An electron in a fourfold-symmetric island with 9 facets

In nm, the crystal is cut out by z ≥ 0, x + y ≤ 6 and x + z ≤ 9, with their images under x → −x, y → −y and x ↔ y. Bound the lowest eigenvalue λ of the continuum −∇² with hard walls, and the confinement energy 38.1λ/m meV for an effective mass of m = 0.1 electron masses.

Bounds are rounded outwards (lower ones down, upper ones up). Gaps, percentages and energies in meV come from the printed bounds.

facet | copies | corners | area | distance from (0, 0, 7/2) | copies×area/distance
z = 0 | 1 | (0, −6, 0), (6, 0, 0), (0, 6, 0), (−6, 0, 0) | 72 | 7/2 | 144/7
x + y = 6 | 4 | (6, 0, 0), (0, 6, 0), (0, 6, 3), (3, 3, 6), (6, 0, 3) | 27√2 | 3√2 | 36
x + z = 9 | 4 | (6, 0, 3), (3, 3, 6), (0, 0, 9), (3, −3, 6) | 18√2 | 11√2/4 | 288/11

The volume is 84 + 216 + 132 = 432, and a ball of that volume has a lower level (Faber–Krahn), so λ ≥ 0.4487. A trial state that is constant on scaled copies of the surface gives λ ≤ π²Σ(area/distance)/(3×volume) ≈ π²×82.753/(3×432.00), at most 0.6303.

The section at height z has the area S = 72 for 0 ≤ z ≤ 3, 36 + 24z − 4z² for 3 ≤ z ≤ 6 and 324 − 72z + 4z² for 6 ≤ z ≤ 9. By Faber–Krahn in the plane it costs at least V = (2.4048255…)²π/S, so the lowest level of −f″ + Vf is a lower bound. With each slab's least V, integrate −f″ + Vf = 0.447f downwards from f(9) = 0:

down to z | largest S | V ≥ | −f′/f
8.5 | 1.000 | 18.1 | 4.33
8 | 4.000 | 4.54 | 2.23
7.5 | 9.000 | 2.01 | 1.47
7 | 16.00 | 1.13 | 1.06
6.5 | 25.00 | 0.726 | 0.787
6 | 36.00 | 0.504 | 0.586
5.5 | 47.00 | 0.386 | 0.429
5 | 56.00 | 0.324 | 0.301
4.5 | 63.00 | 0.288 | 0.192
4 | 68.00 | 0.267 | 0.091
3.5 | 71.00 | 0.255 | −0.0059
3 | 72.00 | 0.252 | −0.105
2.5 | 72.00 | 0.252 | −0.216
2 | 72.00 | 0.252 | −0.354
1.5 | 72.00 | 0.252 | −0.553
1 | 72.00 | 0.252 | −0.906
0.5 | 72.00 | 0.252 | −1.86
0 | 72.00 | 0.252 | −37

With no node, λ ≥ 0.447. Among states even under x → −x and y → −y, Liu's Crouzeix–Raviart bound (10836 faces) puts the first two levels above 0.465 and 0.933. Given the second, Lehmann–Goerisch turns each Ritz upper bound into a lower one, here with polynomials on 44 tetrahedra:

degree | functions | lower | upper | gap/upper | time
2 | 60 | 0.495 | 0.513 | 3.5% | 10 ms
3 | 200 | 0.50441 | 0.50492 | 0.10% | 30 ms
4 | 472 | 0.504665 | 0.504733 | 0.013% | 60 ms
6 | 1588 | 0.5047027 | 0.5047103 | 0.0015% | 0.3 s

With 0.5047027 ≤ λ ≤ 0.5047103, the energy is 192.291 to 192.295 meV, of which Faber–Krahn proves 89% and the slices 89%. The lowest level that is odd under x → −x lies in [0.96068, 0.96111], by the same method, so it is 173.72 to 173.90 meV higher.